Anticommutators of three-fermion operators for the Hubbard model on an infinite decorated chain of five sites per cell

The number of electrons is free. h is the hopping below for each spin, plus U(n↑ − ½)(n↓ − ½) on each site of one cell. H is the sum of h over all shifts of the site numbers by multiples of 5. Enclose the ground-state energy per cell, e₀, for
  (a) the hopping (−4c₁†c₄ − 4c₂†c₄ − c₂†c₅ − c₂†c₆ − 4c₂†c₈ − c₃†c₅ − c₃†c₆ + h.c.), with U = 24, 8, 24, 8, 8 site by site
  (b) the hopping (−4c₁†c₄ − 2c₂†c₄ − 2c₂†c₅ − 2c₂†c₆ − 2c₂†c₈ − 2c₃†c₅ − 3c₃†c₆ + h.c.), with U = 24, 24, 8, 8, 24 site by site
  (c) the hopping (−3c₁†c₄ − 4c₂†c₄ − 4c₂†c₅ − 4c₂†c₆ − 2c₂†c₈ − 4c₃†c₅ − 3c₃†c₆ + h.c.), with U = 8
  (d) the hopping (−3c₁†c₄ − 4c₂†c₄ − c₂†c₅ − 4c₂†c₆ − 4c₂†c₈ − c₃†c₅ − c₃†c₆ + h.c.), with U = 24

Bounds are rounded outwards (lower ones down, upper ones up). Percentages come from the rounded numbers as printed.

(a) For the annihilator χ of one site and spin, let ζ = 2n − 1 for the opposite spin there. Let η be (U/8)ζχ plus each neighbour's annihilator times a share of that bond's hopping. Then η†η + ηη† is the number r², the sum of the squared coefficients. With A = rχ + η and B = rχ − η, A†A + BB† = 2r(r + K), where K is the site's shares of the bonds plus half its interaction. So K ≥ −r. Take, for one translate of each site,
  at c₆, η = 3ζc₆ − (1/2)c₂ − (1/2)c₃ − (5/2)c₉, r² = 9 + 1/4 + 1/4 + 25/4 = 63/4
  at c₂, η = ζc₂ − 2c₄ − (1/2)c₅ − (1/2)c₆ − 2c₈, r² = 1 + 4 + 1/4 + 1/4 + 4 = 19/2
  at c₈, η = 3ζc₈ − 2c₂ − c₁₀ − (1/2)c₁₁, r² = 9 + 4 + 1 + 1/4 = 57/4
  at c₄, η = ζc₄ − (3/2)c₁ − 2c₂, r² = 1 + 9/4 + 4 = 29/4
  at c₅, η = ζc₅ − (1/2)c₂, r² = 1 + 1/4 = 5/4
Each bond's two shares add up to its hopping, so H is the sum of the K over sites and spins, and e₀ ≥ −2(3√7/2 + √38/2 + √57/2 + √29/2 + √5/2) = −√5 − 3√7 − √29 − √38 − √57 ≥ −29.2728.

For an upper bound, use a product of dimers, between which hopping has mean 0. A dimer with hopping t and repulsions U and U′ has the ground-state energy −√(4t² + (U + U′)²/16), and a lone electron has −U/4. Take the dimers 1–4 and 2–8 in every cell, and one electron on each remaining site. Then e₀ ≤ −√(64 + 64) − √(64 + 64) − 2 = −2 − 16√2 ≤ −24.6274.

Hence −29.2728 ≤ e₀ ≤ −24.6274, a gap of 70% of the trial energy's depth below the level of separate atoms (at −18).

(b) Take, for one translate of each site,
  at c₆, η = 3ζc₆ − c₂ − (5/2)c₃ − 3c₉, r² = 9 + 1 + 25/4 + 9 = 101/4
  at c₂, η = 3ζc₂ − (3/2)c₄ − c₅ − c₆ − (3/2)c₈, r² = 9 + 9/4 + 1 + 1 + 9/4 = 31/2
  at c₈, η = ζc₈ − (1/2)c₂ − (1/2)c₁₀ − (1/2)c₁₁, r² = 1 + 1/4 + 1/4 + 1/4 = 7/4
  at c₄, η = ζc₄ − c₁ − (1/2)c₂, r² = 1 + 1 + 1/4 = 9/4
  at c₅, η = 3ζc₅ − c₂ − (3/2)c₃, r² = 9 + 1 + 9/4 = 49/4
So e₀ ≥ −2(√101/2 + √62/2 + √7/2 + 3/2 + 7/2) = −10 − √7 − √62 − √101 ≥ −30.5697.

Take the dimers 1–4, 2–5, 6–9, 7–13 and 8–10, repeated every ten sites. Averaging over two cells, e₀ ≤ (−√(64 + 64) − √(16 + 144) − √(64 + 64) − √(16 + 64) − √(16 + 64))/2 = −8√2 − 4√5 − 2√10 ≤ −26.5825.

Hence −30.5697 ≤ e₀ ≤ −26.5825, a gap of 87% of the trial energy's depth below the level of separate atoms (at −22).

(c) Take, for one translate of each site,
  at c₆, η = ζc₆ − (3/2)c₂ − (3/2)c₃ − 2c₉, r² = 1 + 9/4 + 9/4 + 4 = 19/2
  at c₂, η = ζc₂ − 3c₄ − (5/2)c₅ − (5/2)c₆ − (3/2)c₈, r² = 1 + 9 + 25/4 + 25/4 + 9/4 = 99/4
  at c₈, η = ζc₈ − (1/2)c₂ − 2c₁₀ − (3/2)c₁₁, r² = 1 + 1/4 + 4 + 9/4 = 15/2
  at c₄, η = ζc₄ − c₁ − c₂, r² = 1 + 1 + 1 = 3
  at c₅, η = ζc₅ − (3/2)c₂ − 2c₃, r² = 1 + 9/4 + 4 = 29/4
So e₀ ≥ −2(√38/2 + 3√11/2 + √30/2 + √3 + √29/2) = −2√3 − 3√11 − √29 − √30 − √38 ≥ −30.4408.

Take the dimers 1–4, 2–6, 3–5, 7–9 and 8–10, repeated every ten sites. Averaging over two cells, e₀ ≤ (−√(36 + 16) − √(64 + 16) − √(64 + 16) − √(64 + 16) − √(64 + 16))/2 = −8√5 − √13 ≤ −21.4940.

Hence −30.4408 ≤ e₀ ≤ −21.4940, a gap of 78% of the trial energy's depth below the level of separate atoms (at −10).

(d) Take, for one translate of each site,
  at c₆, η = 3ζc₆ − (3/2)c₂ − (1/2)c₃ − (3/2)c₉, r² = 9 + 9/4 + 1/4 + 9/4 = 55/4
  at c₂, η = 3ζc₂ − (5/2)c₄ − (1/2)c₅ − (5/2)c₆ − (5/2)c₈, r² = 9 + 25/4 + 1/4 + 25/4 + 25/4 = 28
  at c₈, η = 3ζc₈ − (3/2)c₂ − (1/2)c₁₀ − (1/2)c₁₁, r² = 9 + 9/4 + 1/4 + 1/4 = 47/4
  at c₄, η = 3ζc₄ − (3/2)c₁ − (3/2)c₂, r² = 9 + 9/4 + 9/4 = 27/2
  at c₅, η = 3ζc₅ − (1/2)c₂ − (1/2)c₃, r² = 9 + 1/4 + 1/4 = 19/2
So e₀ ≥ −2(√55/2 + 2√7 + √47/2 + 3√6/2 + √38/2) = −3√6 − 4√7 − √38 − √47 − √55 ≥ −38.3678.

Take the dimers 1–4 and 2–8 in every cell, and one electron on each remaining site. Then e₀ ≤ −√(36 + 144) − √(64 + 144) − 6 = −6 − 6√5 − 4√13 ≤ −33.8386.

Hence −38.3678 ≤ e₀ ≤ −33.8386, a gap of 118% of the trial energy's depth below the level of separate atoms (at −30).